Is there a gap in a qutrit chain with the moves 01 ↔ 10 and 12 ↔ 21?

Each site of an infinite chain has the states |0⟩, |1⟩, |2⟩, and H = Σhᵢ, where hᵢ acts on 2 consecutive sites as 3P₁ + 2P₂ + P₃, with orthogonal projectors on
P₁: |01⟩ − 2|10⟩
P₂: |12⟩ − 2|21⟩
P₃: the span of |11⟩, |20⟩
Bound Δ, the infimum of the positive spectrum over all finite defects and domain walls between zero-energy states.

All bounds are rounded outwards (lower ones down, upper ones up). The percentage width comes from the printed bounds, as does the percentage after “at least”, which is rounded down.

The moves conserve the counts N(1) and N(2). Up to period 3, the repeating patterns on which no term acts are 0 and 2.

Upper bounds. H maps a finite defect in such patterns only to other shapes and positions of it, and any positive level among these is at least Δ (z is the Bloch phase per step, tried at ±1). A search of hundreds of defects for low levels gave these examples:
- …000 1 000… only hops, in steps of 1. On it 5H = 15 − 6z − 6z⁻¹. At z = 1 this is 3/5.
- …222 1 222… only hops, in steps of 1. On it 5H = 10 − 4z − 4z⁻¹. At z = 1 this is 2/5.
- …000 11 222… reaches more than 1000 shapes. Keeping 3, 10, 40, 200, 1000 of them, always adding the narrowest neighbour (widths up to 3, 4, 7, 13, 27), and minimizing ⟨H²⟩/⟨H⟩, which ignores zero modes, gives Δ ≤ 1.89, 1.10, 0.498, 0.3983, 0.3911.

On 3 sites, h₁+h₂ splits the strings on which it acts into connected classes:
001 010 100: [[3,−6,0], [−6,15,−6], [0,−6,12]]/5, eigenvalues 0, 9/5, 21/5
011 101 110: [[8,−6,0], [−6,15,−6], [0,−6,17]]/5, characteristic polynomial 25x³ − 200x² + 439x − 228, eigenvalues 0.754, 2.61, 4.64
012 021 102: [[5,−4,−6], [−4,8,0], [−6,0,12]]/5, eigenvalues 0, 9/5, 16/5
020 (and 3 more with this spectrum): 1
111: 2
112 121 211: [[7,−4,0], [−4,10,−4], [0,−4,13]]/5, characteristic polynomial (x − 2)(25x² − 100x + 59), eigenvalues (10 − √41)/5, 2, (10 + √41)/5
120 201 210: [[7,0,−4], [0,8,−6], [−4,−6,20]]/5, characteristic polynomial 25x³ − 175x² + 304x − 148, eigenvalues 0.862, 1.47, 4.67
122 212 221: [[2,−4,0], [−4,10,−4], [0,−4,8]]/5, eigenvalues 0, 6/5, 14/5

A short certificate, checked exactly, is M = {h₁,h₂} + ΣᵢΣ_P aᵢ(P) g(P) Pᵢ ≥ 0, where h = Σg(P) P:
projector | g | a₁, a₂ | g − Σa
P₁ | 3 | 1.85, 0.8 | 0.35
P₂ | 2 | 0.65, 1 | 0.35
P₃ | 1 | 0.36, 0.29 | 0.35
The anticommutators have total weight 1 at distance 1, as in H², and farther terms commute and have products ≥ 0. So the translates of M add up to at most H² − 0.35H, and Δ ≥ 0.35. On each class of connected states on which a term acts, M is
001 010 100: [[48,−168,144], [−168,591,−510], [144,−510,444]]/100, characteristic polynomial x(2500x² − 27075x + 756), eigenvalues 0, 0.0280, 10.8
011 101 110: [[130,−207,72], [−207,390,−252], [72,−252,354]]/50, eigenvalues 0.00221, 3.53, 13.9
012 021 102: [[199,−128,−270], [−128,160,96], [−270,96,444]]/100, characteristic polynomial x(2500x² − 20075x + 23184), eigenvalues 0, 1.40, 6.63
020 (and 1 more with this spectrum): 29/100
111: 53/20
112 121 211: [[156,−192,64], [−192,314,−260], [64,−260,453]]/100, eigenvalues 0.00316, 2.17, 7.06
120 201 210: [[135,96,−324], [96,204,−408], [−324,−408,1064]]/100, eigenvalues 0.107, 0.701, 13.2
122 212 221: [[13,−42,32], [−42,136,−104], [32,−104,80]]/50, characteristic polynomial x(1250x² − 5725x + 42), eigenvalues 0, 0.00735, 4.57
200 (and 1 more with this spectrum): 9/25

Lower bounds. Let εₘ be the least nonzero level of m consecutive terms with open ends. Terms more than 1 apart commute, so their products are ≥ 0, and ‖h‖ ≤ 3. Squaring the block and adding its translates, as Knabe did, then gives Δ ≥ (mεₘ − 3)/(m − 1). Gosset and Mozgunov's weights j(m + 1 − j) on the terms give (ε₇ − 1/4) at m = 7. More flexibly, a semidefinite program makes Σᵢⱼhᵢhⱼ/(m − |i − j|) − γΣhᵢ/m + Y⊗1 − 1⊗Y ≥ 0 on the block, where Y acts on the excited states of m − 1 terms, within each class of strings that they connect. Over all translates Y cancels and only distant products are missing, so H² ≥ γH and Δ ≥ γ.
m | largest matrix | εₘ ≥ | in the class of | Knabe | Gosset–Mozgunov | unknowns in Y | γ | seconds
2 | 3 | 0.7193 | 112 | none | none | 4 | 0.360 | 0.03
3 | 6 | 0.5813 | 0112 | none | none | 32 | 0.3843 | 0.07
4 | 10 | 0.5110 | 01122 | none | none | 180 | 0.3887 | 0.2
5 | 20 | 0.4752 | 001122 | none | 0.051 | 932 | 0.3900 | 0.7
6 | 35 | 0.4474 | 0011222 | none | 0.130 | – | not run | 0.1
7 | 70 | 0.4318 | 00112222 | 0.00376 | 0.1818 | – | not run | 0.3

What mattered at m = 5. Each version of that inequality is limited by a worst block state (uncertified), whose products at distance 0, 1, … add up to about the best γ, in units of its energy. With Y = 0 it has 20, 27, 28, 19, 6% of its energy on successive terms, whereas Y forces equal shares.
version | % of its energy in the leading parts of h | products by distance | γ
Y = 0 | P₂: 70, P₃: 30 | 1.699, −1.474, 0.0001, ≈0, ≈0 | 0.225
no products beyond distance 1 | P₃: 47, P₂: 43, P₁: 10 | 1.631, −1.258 | 0.373
full | P₂: 58, P₃: 35, P₁: 7 | 1.713, −1.329, 0.005, 0.001, 0.0002 | 0.3900

So 0.3900 ≤ Δ ≤ 0.3911, a width of 0.28% of the upper bound. The level ε₇ exceeds Δ by at least 10%.